Which excitation classes a density-matrix bound needs: the nitrosonium ion (NO⁺), (10e, 8o)

The bond length is set to 1.06 Å. H is the Coulomb Hamiltonian of 10 electrons in the 8 natural orbitals of a ¹A₁ CASSCF/cc-pVTZ solution, with 2 inner orbitals (2 a₁) kept full. This finite model is defined by its integrals in double precision, and its lower bounds say nothing about the continuum.

Orbitals (C2v labels; main atomic weights):
1 (a₁): mainly s (σ); O 2s 75%, N 2s 19%
2 (a₁): mixed σ; N 2s 62%, N 2p 16%
3 (a₁): σ; O 2p 51%, N 2p 43%
4 (b₁), 5 (b₂): π; O 2p 62%, N 2p 36%
6 (b₁), 7 (b₂): π*; N 2p 61%, O 2p 35%
8 (a₁): σ*; N 2p 34%, O 2p 24%, N 2s 17%

The determinant Φ with occupations |22222000⟩ lies at −128.9620 hartree. E is H's lowest singlet eigenvalue, in millihartree (mEh) from there, and −E will be called the correlation energy. If operators are sorted by whether each index is filled or empty in Φ, which classes tighten the lower bound?

Energy bounds are rounded outwards (lower ones down, upper ones up). The gaps and percentages that follow come from the printed numbers.

⟨H⟩ is linear in the one- and two-electron density matrices (the moments), so its minimum under conditions that every state obeys is a lower bound, here certified in interval arithmetic. The minimizing moments are called the optimum. With annihilators a, occupations n = a†a and their total N, ⟨B†B⟩ ≥ 0 for any linear combination B of monomials aa (D), a†a† (Q) or a†a (G). For aaa (T1) or a†aa (T2), the three-electron terms cancel in ⟨B†B + BB†⟩ ≥ 0. The moments are spin-invariant, and obey the sum rules ⟨X(N − 10)⟩ = ⟨XS_z⟩ = 0 for X = 1 or a†a.

Full CI (328 ¹A₁ functions) gives a state Ψ with the leading weights |22222000⟩ 0.925, |22211110⟩ 0.019, |22202200⟩ 0.014, |22220020⟩ 0.014, |22112101⟩ 0.0064, |22121011⟩ 0.0064 and occupations 1.997, 1.988, 1.980, 1.940, 1.940, 0.067, 0.067, 0.022. Ψ proves E ≤ −178.602 and is numerically exact, so a lower bound's gap to that is its own slack. DQG gives E ≥ −190.30 in 0.2 s, a gap of 11.698 mEh, or 6.5% of the correlation energy.

Write o for an annihilator on the filled orbitals 1, 2, 3, 4 and 5, and v for one on the empty 6, 7 and 8. The column Φ has ⟨B†B⟩, or ⟨B†B + BB†⟩, in Φ for a monomial B on distinct spin orbitals. Moments are uncertified. Barring one class of monomials from the B of DQG gives:
class | monomials | Φ | E ≥ without it | factor on the gap
oo (D) | C(10,2) = 45 | 1 | −194.63 | ×1.37
ov (D) | 10×6 = 60 | 0 | −190.33 | ×1.00
vv (D) | C(6,2) = 15 | 0 | −194.63 | ×1.37
o†o† (Q) | C(10,2) = 45 | 0 | −220.5 | ×3.58
o†v† (Q) | 10×6 = 60 | 0 | −200.9 | ×1.91
v†v† (Q) | C(6,2) = 15 | 1 | −213.4 | ×2.97
o†o (G) | 10×10 = 100 | 0 | −242.2 | ×5.44
o†v (G) | 10×6 = 60 | 0 | −1008 | ×70.9
v†o (G) | 6×10 = 60 | 1 | −994 | ×69.7
v†v (G) | 6×6 = 36 | 0 | −201.1 | ×1.92

Without vv, the optimum violates D, for example on orbitals 4 [π] and 6, 7 [π*]. Take B₁ = a₄↓a₄↑, B₂ = a₇↓a₇↑ and B₃ = a₆↓a₆↑.
rounded mean of | Ψ | optimum
B₁†B₁ = n₄↑n₄↓ | 0.9560 | 0.9548
B₂†B₂ = n₇↑n₇↓ | 0.0198 | 0.0210
B₃†B₃ = n₆↑n₆↓ | 0.0198 | 0.0210
B₁†B₂ = a†₄↑a†₄↓a₇↓a₇↑ | −0.0122 | −0.0200
B₁†B₃ = a†₄↑a†₄↓a₆↓a₆↑ | −0.1214 | −0.1370
B₂†B₃ = a†₇↑a†₇↓a₆↓a₆↑ | 0.0061 | −0.0090
For B = B₁ + 3B₂ + 6B₃, the last column gives ⟨B†B⟩ = 0.9548 + 9×0.0210 + 36×0.0210 − 6×0.0200 − 12×0.1370 − 36×0.0090 = −0.1882, against 0.5366 in Ψ.

Without o†o†, the optimum violates Q, for example on orbitals 4 [π] and 6 [π*]. Take B₁ = a†₆↑a†₆↓ and B₂ = a†₄↑a†₄↓.
rounded mean of | Ψ | optimum
B₁†B₁ = (1−n₆↑)(1−n₆↓) = 1 − n₆↑ − n₆↓ + n₆↑n₆↓ | 0.953 | 0.938
B₂†B₂ = (1−n₄↑)(1−n₄↓) = 1 − n₄↑ − n₄↓ + n₄↑n₄↓ | 0.016 | 0.012
B₁†B₂ = a₆↓a₆↑a†₄↑a†₄↓ = a†₄↑a†₄↓a₆↓a₆↑ | −0.121 | −0.152
In the last column the cross term's size exceeds the Cauchy–Schwarz limit √(0.938×0.012) = 0.106. For B = B₁ + 5B₂, ⟨B†B⟩ = 0.938 + 25×0.012 − 10×0.152 = −0.282, against 0.143 in Ψ.

Without o†v, the optimum violates G, for example on orbitals 3 [σ], 4, 5 [π], 6, 7 [π*] and 8 [σ*]. Take B₁ = a†₇↓a₅↓, B₂ = a†₄↓a₆↓ and B₃ = a†₃↑a₈↑.
rounded mean of | Ψ | optimum
B₁†B₁ = n₅↓(1−n₇↓) = n₅↓ − n₅↓n₇↓ | 0.965 | 0.853
B₂†B₂ = (1−n₄↓)n₆↓ = n₆↓ − n₄↓n₆↓ | 0.029 | 0.140
B₃†B₃ = (1−n₃↑)n₈↑ = n₈↑ − n₃↑n₈↑ | 0.010 | 0.131
B₁†B₂ = a†₅↓a₇↓a†₄↓a₆↓ = a†₄↓a†₅↓a₇↓a₆↓ | 0.053 | 0.341
B₁†B₃ = a†₅↓a₇↓a†₃↑a₈↑ = −a†₃↑a†₅↓a₈↑a₇↓ | 0.047 | 0.334
B₂†B₃ = a†₆↓a₄↓a†₃↑a₈↑ = −a†₃↑a†₆↓a₈↑a₄↓ | 0.011 | −0.002
For B = B₁ − B₂ − B₃, the last column gives ⟨B†B⟩ = 0.853 + 0.140 + 0.131 − 2×0.341 − 2×0.334 − 2×0.002 = −0.230, against 0.826 in Ψ.

Now add one three-index class to DQG. An eigenvalue is the least value of a condition's mean square over B with coefficients of norm 1, here at the DQG optimum (– if above −10⁻⁵).
class | monomials | Φ | eigenvalue | E ≥ | gap closed
ooo (T1) | C(10,3) = 120 | 1 | – | −190.30 | 0%
oov (T1) | C(10,2)×6 = 270 | 0 | −0.0021 | −189.45 | 7.3%
ovv (T1) | 10×C(6,2) = 150 | 0 | −0.00072 | −190.20 | 0.9%
vvv (T1) | C(6,3) = 20 | 1 | – | −190.30 | 0%
o†oo (T2) | 10×C(10,2) = 450 | 0 | −0.0012 | −189.89 | 3.5%
o†ov (T2) | 10×10×6 = 600 | 0 | −0.0046 | −187.56 | 23%
o†vv (T2) | 10×C(6,2) = 150 | 1 | – | −190.30 | 0%
v†oo (T2) | 6×C(10,2) = 270 | 1 | – | −190.30 | 0%
v†ov (T2) | 6×10×6 = 360 | 0 | −0.0027 | −189.93 | 3.2%
v†vv (T2) | 6×C(6,2) = 90 | 0 | – | −190.30 | 0%

Within o†ov, the DQG optimum violates T2, for example on orbitals 2 [mixed σ], 4 [π] and 7 [π*]. Take B₁ = a†₄↑a₇↑a₂↑ and B₂ = a†₄↓a₇↓a₂↑ (braces are anticommutators).
rounded mean of | Ψ | DQG
{B₁†, B₁} = n₂↑(1−n₄↑)n₇↑ + (1−n₂↑)n₄↑(1−n₇↑) = n₄↑ − n₂↑n₄↑ + n₂↑n₇↑ − n₄↑n₇↑ | 0.0083 | 0.0042
{B₂†, B₂} = n₂↑(1−n₄↓)n₇↓ + (1−n₂↑)n₄↓(1−n₇↓) | 0.0083 | 0.0041
{B₁†, B₂} = −[n₂↑ + (1−n₂↑)]a†₄↓a†₇↑a₇↓a₄↑ = −a†₄↓a†₇↑a₇↓a₄↑ | −0.0029 | −0.0055
In the last column the cross term's size exceeds the Cauchy–Schwarz limit √(0.0042×0.0041) = 0.0041. For B = B₁ + B₂, ⟨B†B + BB†⟩ = 0.0042 + 0.0041 − 2×0.0055 = −0.0027, against 0.0108 in Ψ. Alone, this 2×2 block gives E ≥ −190.28, closing 0.2% of the gap.

Two classes in the same B also bring their cross terms. The best six of the 21 pairs within T1 or T2:
pair | their separate shares | E ≥ | gap closed
o†oo with v†ov | 3.5% and 3.2% | −186.18 | 35%
o†ov with v†vv | 23% and 0% | −186.19 | 35%
o†ov with v†oo | 23% and 0% | −186.61 | 32%
o†oo with o†ov | 3.5% and 23% | −186.63 | 31%
o†ov with v†ov | 23% and 3.2% | −187.08 | 28%
o†ov with o†vv | 23% and 0% | −187.55 | 24%

Across o†oo and v†ov, the DQG optimum violates T2, for example on orbitals 4, 5 [π] and 6 [π*]. Take B₁ = a†₅↓a₅↑a₄↑ and B₂ = a†₆↓a₆↑a₄↑.
rounded mean of | Ψ | DQG
{B₁†, B₁} = n₄↑n₅↑(1−n₅↓) + (1−n₄↑)(1−n₅↑)n₅↓ = n₅↓ + n₄↑n₅↑ − n₄↑n₅↓ − n₅↑n₅↓ | 0.0093 | 0.0071
{B₂†, B₂} = n₄↑n₆↑(1−n₆↓) + (1−n₄↑)(1−n₆↑)n₆↓ | 0.0022 | 0.0034
{B₁†, B₂} = [n₄↑ + (1−n₄↑)]a†₅↑a†₆↓a₆↑a₅↓ = a†₅↑a†₆↓a₆↑a₅↓ | 0.0029 | 0.0055
In the last column the cross term's size exceeds the Cauchy–Schwarz limit √(0.0071×0.0034) = 0.0049. For B = 2B₁ − 3B₂, ⟨B†B + BB†⟩ = 4×0.0071 + 9×0.0034 − 12×0.0055 = −0.0070, against 0.0222 in Ψ. Alone, this 2×2 block gains next to nothing.

Across o†ov and v†vv, the DQG optimum violates T2, for example on orbitals 4, 5 [π] and 6, 7 [π*]. Take B₁ = a†₆↓a₇↓a₇↑ and B₂ = a†₄↓a₇↓a₅↑.
rounded mean of | Ψ | DQG
{B₁†, B₁} = (1−n₆↓)n₇↑n₇↓ + n₆↓(1−n₇↑)(1−n₇↓) = n₆↓ − n₆↓n₇↑ − n₆↓n₇↓ + n₇↑n₇↓ | 0.0396 | 0.0386
{B₂†, B₂} = (1−n₄↓)n₅↑n₇↓ + n₄↓(1−n₅↑)(1−n₇↓) | 0.0096 | 0.0062
{B₁†, B₂} = [n₇↓ + (1−n₇↓)]a†₄↓a†₇↑a₆↓a₅↑ = a†₄↓a†₇↑a₆↓a₅↑ | 0.0156 | 0.0164
In the last column the cross term's size exceeds the Cauchy–Schwarz limit √(0.0386×0.0062) = 0.0155. For B = B₁ − 2B₂, ⟨B†B + BB†⟩ = 0.0386 + 4×0.0062 − 4×0.0164 = −0.0022, against 0.0156 in Ψ. Alone, this 2×2 block gains next to nothing.

From the best pair, classes are added according to the eigenvalue that they expose at the last optimum.
added | eigenvalue | spin-adapted operators | E ≥ | gap over −E | DQG gap closed | seconds
o†oo, v†ov | −0.0043 | 310 | −186.18 | 4.2% | 35% | 0.6
o†ov | −0.0016 | 535 | −184.79 | 3.5% | 47% | 1.2
o†vv | −0.0015 | 595 | −181.24 | 1.5% | 77% | 1.6
v†oo | −0.00076 | 700 | −180.487 | 1.1% | 84% | 2.0
v†vv | −0.00048 | 736 | −179.766 | 0.65% | 90% | 2.2
ooo, oov, ovv, vvv | not calculated | 960 | −179.766 | 0.65% | 90% | 2.6

With 32% of the operators, o†oo and v†ov bring 39% of what all of T1 and T2 bring.